Temple and Schur bounds for Ni₆ as a face-sharing double cubane

All 6 sites are Ni²⁺ (s = 1). H = Σ J Sᵢ·Sⱼ over 11 bonds (model values, cm⁻¹):
J = −8 on 1–2, 1–5, 2–5, 3–4, 5–6
J = 5 on 1–6
J = 4 on 1–3, 1–4, 2–3, 2–4, 2–6
Bound E(S), the lowest energy of total spin S, and find the ground state's spin.

Bounds are rounded outwards (lower ones down, upper ones up), and the squared elements w and the terms of Schur's sum are rounded up. Errors and differences come from the printed numbers.

With S(…) summing spins, H is H₀ = −8 S₁·S₂ − 8 S₃·S₄ + 4 S(1,2)·S(3,4,6) − 8 S(1,2,3,4,6)·S₅ plus V = S₁·S₆ + 8 S₃·S₅ + 8 S₄·S₅. If S(1,2), S(3,4), S(3,4,6) and S(1,2,3,4,6) have spins a, b, c and d, H₀ has Kambe's levels ε = −6 a(a+1) − 4 b(b+1) − 2 c(c+1) + 6 d(d+1) − 4 S(S+1) + 40. Piece by piece,
  8 S₅·S(3,4) ≥ −8×1×(2 + 1) = −24
  S₁·S₆ ≥ −1×(1 + 1) = −2
So V ≥ −24 − 2 = −26.

By Weyl, a sector's nth level is at least its nth ε − 26; ρ is this bound for n = 2. Its first Kambe state has ⟨H⟩ = η ≥ E, where each bond of V adds J × projection factors × the dot product of the groups it joins. V's squared elements w to other states follow from 6j symbols, and only nonzero ones are listed. Temple gives E ≥ η − Σw/(ρ − η) if η < ρ. The Schur complement gives E ≥ L if L < ρ and Σ w/(ε − 26 − L) ≤ η − L.

S = 0, 15 multiplets: (a, b, c, d) = (2, 2, 3, 1) at ε = −32, (2, 2, 2, 1) at −20, (2, 2, 1, 1) at −12, (2, 1, 2, 1) at −4, …
  η = −32 + 1×(1/2)×(1/3)×(−8) + 8×(2/3)×(−2) + 8×(2/3)×(−2) = −164/3, between −54.667 and −54.666, and ρ = −46.
  To (2, 2, 2, 1) at −20: w = (1 + 8 + 8)²×7/45 < 44.96
  To (1, 2, 2, 1) at 4: w < 0.4667
  Temple: E ≥ −54.667 − 45.4267/8.666 ≥ −59.91, worse than Weyl's −58.
  Schur: L = −58.33 works, as 44.96/12.33 + 0.4667/36.33 ≤ 3.647 + 0.013 = 3.66 ≤ 3.663. Weyl's −58 is better.

S = 2, 40 multiplets: (a, b, c, d) = (2, 2, 3, 1) at ε = −56, (2, 2, 2, 1) at −44, (2, 2, 1, 1) at −36, (2, 2, 3, 2) at −32, …
  η = −56 + 1×(1/2)×(1/3)×(−8) + 8×(2/3) + 8×(2/3) = −140/3, between −46.667 and −46.666, and ρ = −70.
  To (2, 2, 2, 1) at −44: w = (2×1 − 8 − 8)²×7/180 < 7.623
  To (2, 2, 3, 2) at −32: w = (8 + 8)²×2/5 = 102.4
  To (1, 2, 2, 1) at −20: w < 0.4667
  To (2, 2, 2, 2) at −20: w = (8 + 8)²×1/100 = 2.56
  Temple fails, as η ≥ ρ.
  Schur: L = −70.5 works, as 7.623/0.5 + 102.4/12.5 + 0.4667/24.5 + 2.56/24.5 ≤ 15.246 + 8.192 + 0.02 + 0.105 = 23.563 ≤ 23.833.

S = 3, 29 multiplets: (a, b, c, d) = (2, 2, 3, 2) at ε = −56, (2, 2, 2, 2) at −44, (2, 2, 1, 2) at −36, (1, 2, 3, 2) at −32, …
  η = −56 + 1×(1/2)×(1/3)×(−6) + 8×(1/3)×2 + 8×(1/3)×2 = −139/3, between −46.334 and −46.333, and ρ = −70.
  To (2, 2, 2, 2) at −44: w = (3×1 − 8 − 8)²×2/45 < 7.512
  To (1, 2, 3, 2) at −32: w < 0.2223
  To (1, 2, 2, 2) at −20: w < 0.3112
  To (2, 2, 3, 3) at −20: w = (8 + 8)²×8/21 < 97.53
  To (2, 2, 2, 3) at −8: w = (8 + 8)²×2/315 < 1.626
  Temple fails, as η ≥ ρ.
  Schur: L = −70.38 works, as 7.512/0.38 + 0.2223/12.38 + 0.3112/24.38 + 97.53/24.38 + 1.626/36.38 ≤ 19.769 + 0.018 + 0.013 + 4.001 + 0.045 = 23.846 ≤ 24.046.

S = 1, 36 multiplets: (a, b, c, d) = (2, 2, 2, 0) at ε = −40, (2, 2, 3, 1) at −40, (2, 2, 2, 1) at −28, (2, 1, 2, 0) at −24, …
  η = −40 + 1×(1/2)×(1/6)×(−6) + 0 + 0 = −40.5. The lowest ε is degenerate, so Weyl's E ≥ −66 stands.

Diagonalization certifies −56.31238 ≤ E(0) ≤ −56.31237. Errors from that upper end, relative to η − E ≈ −54.666 + 56.31237 = 1.64637, with Schur and Ritz keeping the lowest Kambe states exactly:
  Weyl: ≥ −58 (103%)
  Temple: ≥ −59.91 (219%)
  1 state: ≥ −58.33 (123%), ≤ −54.666 (100%)
  2 states: ≥ −56.54 (14%), ≤ −56.21 (6.2%)
  3 states: ≥ −56.31317 (0.049%), ≤ −56.300 (0.75%)
  6 states: ≥ −56.31296 (0.036%), ≤ −56.3106 (0.11%)
Second-order perturbation theory, −54.666 − 44.96/12 − 0.4667/36 ≈ −58.43, is too low by 129% of η − E.

For other spins Weyl gives E(4) ≥ −78 from (2, 2, 3, 3), E(5) ≥ −70 from (2, 2, 3, 4), E(6) ≥ −58 from (2, 2, 3, 5). Schur improves that to E(4) ≥ −66.23, E(5) ≥ −58.1 and E(6) ≥ −15.01. That leaves S = 0, 1, 2, 3, 4 and 5 open. With every sector diagonalized, E(1) ≤ −57.709 and any other spin has E ≥ −56.847, so 1 is lowest, by at least 0.862 cm⁻¹.